A conformal image of the disc, of degree 7

The region is the image of |z| < 1 under f = z + z²/2 + z³/3 + 3z⁴/16 + z⁵/20 + z⁶/24 + z⁷/28. Bound the lowest eigenvalue λ of the continuum −∇² with a hard wall.

Bounds are rounded outwards (lower ones down, upper ones up). Gaps and percentages come from the printed bounds.

Here f′ = 1 + z + z² + 3z³/4 + z⁴/4 + z⁵/4 + z⁶/4. As (1 − z)f′ = 1 − z³/4 − z⁴/2 − z⁷/4 has a positive real part, f is close-to-convex and so one-to-one (Kaplan). Pulled back to the disc, with z = r exp(iθ), the problem is −∇²ψ = λ|f′|²ψ. The area is π(1 + 1/2 + 1/3 + 9/64 + 1/80 + 1/96 + 1/112) ≤ 2.00581π, so with j = 2.4048255…, Faber–Krahn gives λ ≥ j²/2.00581 ≥ 2.883. The trial state 1 − r² gives λ ≤ 1/(1/6 + 1/24 + 1/60 + 3/640 + 1/3360 + 1/5376 + 1/8064) ≤ 4.343. The torsion function solves −∇²w₁ = |f′|² term by term:

source | term of w₁ | ∫source×w₁/π
1 | (1 − r²)/4 | 501/2560
r² | (1 − r⁴)/16 | 0.06906
r⁴ | (1 − r⁶)/36 | 0.03577
9r⁶/16 | 9(1 − r⁸)/1024 | 0.01237
r⁸/16 | (1 − r¹⁰)/1600 | 0.00093
r¹⁰/16 | (1 − r¹²)/2304 | 0.00067
r¹²/16 | (1 − r¹⁴)/3136 | 0.00051
2r × cos θ | (r − r³)/4 × cos θ | 569/7680
2r³ × cos θ | (r − r⁵)/12 × cos θ | 0.03843
3r⁵/2 × cos θ | (r − r⁷)/32 × cos θ | 0.01773
3r⁷/8 × cos θ | 3(r − r⁹)/640 × cos θ | 0.00301
r⁹/8 × cos θ | (r − r¹¹)/960 × cos θ | 0.00073
r¹¹/8 × cos θ | (r − r¹³)/1344 × cos θ | 0.00055
2r² × cos 2θ | (r² − r⁴)/6 × cos 2θ | 0.02246
3r⁴/2 × cos 2θ | 3(r² − r⁶)/64 × cos 2θ | 0.01031
r⁶/2 × cos 2θ | (r² − r⁸)/120 × cos 2θ | 0.00232
3r⁸/8 × cos 2θ | (r² − r¹⁰)/256 × cos 2θ | 0.00126
r¹⁰/8 × cos 2θ | (r² − r¹²)/1120 × cos 2θ | 0.00032
3r³/2 × cos 3θ | 3(r³ − r⁵)/32 × cos 3θ | 0.00517
r⁵/2 × cos 3θ | (r³ − r⁷)/80 × cos 3θ | 0.00116
r⁷/2 × cos 3θ | (r³ − r⁹)/144 × cos 3θ | 0.00084
3r⁹/8 × cos 3θ | 3(r³ − r¹¹)/896 × cos 3θ | 0.00048
r⁴/2 × cos 4θ | (r⁴ − r⁶)/40 × cos 4θ | 3/6400
r⁶/2 × cos 4θ | (r⁴ − r⁸)/96 × cos 4θ | 0.00034
r⁸/2 × cos 4θ | (r⁴ − r¹⁰)/168 × cos 4θ | 0.00026
r⁵/2 × cos 5θ | (r⁵ − r⁷)/48 × cos 5θ | 1/4608
r⁷/2 × cos 5θ | (r⁵ − r⁹)/112 × cos 5θ | 0.00016
r⁶/2 × cos 6θ | (r⁶ − r⁸)/56 × cos 6θ | 0.00008

The last column adds up to m₁ ≤ 0.49540. The disc with the same torsional rigidity πm₁ has a lower level (Kohler-Jobin), so λ ≥ j²/√(8m₁) ≥ 2.9049. Iterate −∇²wₙ₊₁ = |f′|²wₙ exactly, with mₙ = ∫|f′|²wₙ/π and m₀ = area/π. Then wₙ has the energy m₂ₙ₋₁/m₂ₙ, an upper bound, and the variance m₂ₙ₋₂/m₂ₙ − (m₂ₙ₋₁/m₂ₙ)². From below, Payne–Rayner's (∫ψ)² ≥ (4π/λ)∫ψ² gives λ²ⁿ⁺¹ ≥ 4/m₂ₙ, and Temple can use λ₂ ≥ 5.76, twice Faber–Krahn's bound (Krahn–Szegő).

n | m₂ₙ₋₁ | m₂ₙ | variance | Payne–Rayner | Temple | upper | Temple's gap/upper | time so far
1 | 0.49539547 | 0.16390100 | 3.102 | 2.9006 | 1.889 | 3.023 | 38% | 5 ms
2 | 0.055952254 | 0.019197582 | 0.043 | 2.9091 | 2.899 | 2.915 | 0.55% | 30 ms
3 | 0.0065927898 | 0.0022644638 | 0.001434 | 2.9098 | 2.91090 | 2.9114133 | 0.018% | 0.1 s

The best mixtures of the first two, three and four iterates put λ in [2.9046, 2.9118], [2.911281, 2.911299] and [2.911298, 2.911299]. Against the last upper bound, Faber–Krahn is 0.97% too low, and Kohler-Jobin 0.22%.